A two-dimensional donor in a disc with a magnetic field, a flux line and a Neumann wall: local-energy bounds

In effective atomic units, H = ½(−i∇ + A)² − 1/r acts in the 2D continuum region r < 4, with ∂ψ/∂r = 0 at r = 4. The vector potential A_φ = 0.25r + 0.25/r describes a uniform field B = 0.5 and a line of 0.25 flux quanta at the centre. States go as e^(imφ). The wave function is regular at r = 0. Bound E, the lowest level with m = −2, from both sides. Levels are counted within that sector.

Bounds are rounded outwards (lower ones down, upper ones up). Gaps come from the printed numbers.

Here ½(m/r + A_φ)² = (49/32)/r² − 0.4375 + 0.03125r², so the kinetic energy has angular momentum 7/4.

Put r = 4x and write the radial function as r^(7/4) f(x). On 0 < x < 1,
  Hf = [−2x f″ − 9f′ − (16 + 28x − 32x³)f]/(64x).
The boundary condition is f′(1) = −(7/4)f(1). If f > 0 inside, E lies between the extremes of the local energy e = Hf/f (Barta). For e to stay finite, f needs f′(0) = −(16/9)f(0) (the cusp).

For f = a₀ + a₁x + a₂x² that means 16a₀ + 9a₁ = 0 and 7a₀ + 11a₁ + 15a₂ = 0, so f = 135 − 240x + 113x². Then e = (−1213 + 2456x + 578x² − 3840x³ + 1808x⁴)/(4320 − 7680x + 3616x²), which is least at x = 1 and greatest near x = 0.64, so −211/256 ≤ E ≤ −0.121.

Degree 3 allows:
  f = 36 − 64x + 39x² − 7x³,
  f′ = −64 + 78x − 21x²,
  f″ = 78 − 42x,
  64x·Hf = −842x + 1441x² + 172x³ − 1852x⁴ + 1248x⁵ − 224x⁶,
  e = (−842 + 1441x + 172x² − 1852x³ + 1248x⁴ − 224x⁵)/(2304 − 4096x + 2496x² − 448x³).
Expand both polynomials in x^j(1 − x)^(5 − j):
j | numerator | denominator | ratio
0 | −842 | 2304 | −0.365
1 | −2769 | 7424 | −0.373
2 | −2484 | 9152 | −0.271
3 | −1110 | 5504 | −0.202
4 | −386 | 1728 | −0.223
5 | −57 | 256 | −0.223
The denominators are positive, so f has no other zero and e is a weighted mean of the ratios. Rows 1 and 3, rounded outwards, prove −0.373 ≤ E ≤ −0.201.

Degree 7 does better:
  f = 216 − 384x + 161x² + 50x³ + 83x⁴ − 206x⁵ + 125x⁶ − 25x⁷,
  f′ = −384 + 322x + 150x² + 332x³ − 1030x⁴ + 750x⁵ − 175x⁶,
  f″ = 322 + 300x + 996x² − 4120x³ + 3750x⁴ − 1050x⁵,
  64x·Hf = −3446x + 6226x² − 3376x³ + 2494x⁴ − 8126x⁵ + 9043x⁶ − 444x⁷ − 5892x⁸ + 4000x⁹ − 800x¹⁰,
  e = (−3446 + 6226x − 3376x² + 2494x³ − 8126x⁴ + 9043x⁵ − 444x⁶ − 5892x⁷ + 4000x⁸ − 800x⁹)/(13824 − 24576x + 10304x² + 3200x³ + 5312x⁴ − 13184x⁵ + 8000x⁶ − 1600x⁷).
Expand both polynomials in x^j(1 − x)^(9 − j):
j | numerator | denominator | ratio
0 | −3446 | 13824 | −0.24928
1 | −24788 | 99840 | −0.24828
2 | −77624 | 311360 | −0.24931
3 | −136274 | 548416 | −0.24849
4 | −149598 | 606464 | −0.24667
5 | −110713 | 443520 | −0.24962
6 | −54620 | 217984 | −0.25057
7 | −17440 | 70336 | −0.24795
8 | −3448 | 13760 | −0.25058
9 | −321 | 1280 | −0.25078
Rows 9 and 4, rounded outwards, prove −0.25079 ≤ E ≤ −0.24667. Subdivision sharpens that to −0.25079 ≤ E ≤ −0.24847, with e least at x = 1.

The next level in the sector is Δ ≈ 0.758 higher. Polynomials fitted to flatten e about a numerical solution's energy, checked exactly, give:
degree | lower | upper | gap/Δ | seconds
4 | −0.271 | −0.229 | 0.055 | 0.007
6 | −0.2512 | −0.2477 | 0.0046 | 0.01
8 | −0.24943 | −0.24930 | 1.7e-4 | 0.01
10 | −0.2493674 | −0.2493641 | 4.4e-6 | 0.02
13 | −0.2493657321 | −0.2493657250 | 9.4e-9 | 0.03

At E ≈ −0.2494 the eigenfunction's series begins 1 − 1.78x + 0.746x² + 0.243x³ + 0.319x⁴ − 0.764x⁵, and f/216 begins 1 − 1.78x + 0.745x² + 0.231x³ + 0.384x⁴ − 0.954x⁵. The printed f of degree 7 has ⟨r⟩ ≈ 2.839, against 2.840 for the eigenfunction (both uncertified). Its bounds are 0.0031 Δ apart, while its mean energy is only 7.2e-7 Δ above E (from unrounded values).

Local-energy bounds on the lowest level at five values of m:
m | lower | upper
1 | 0.33658 | 0.33659
0 | −0.79140 | −0.79139
−1 | −0.40117 | −0.40116
−2 | −0.24937 | −0.24936
−3 | −0.18962 | −0.18961
So E lies above the lowest levels of m = 0 and −1, and below every level of m = 1 and −3.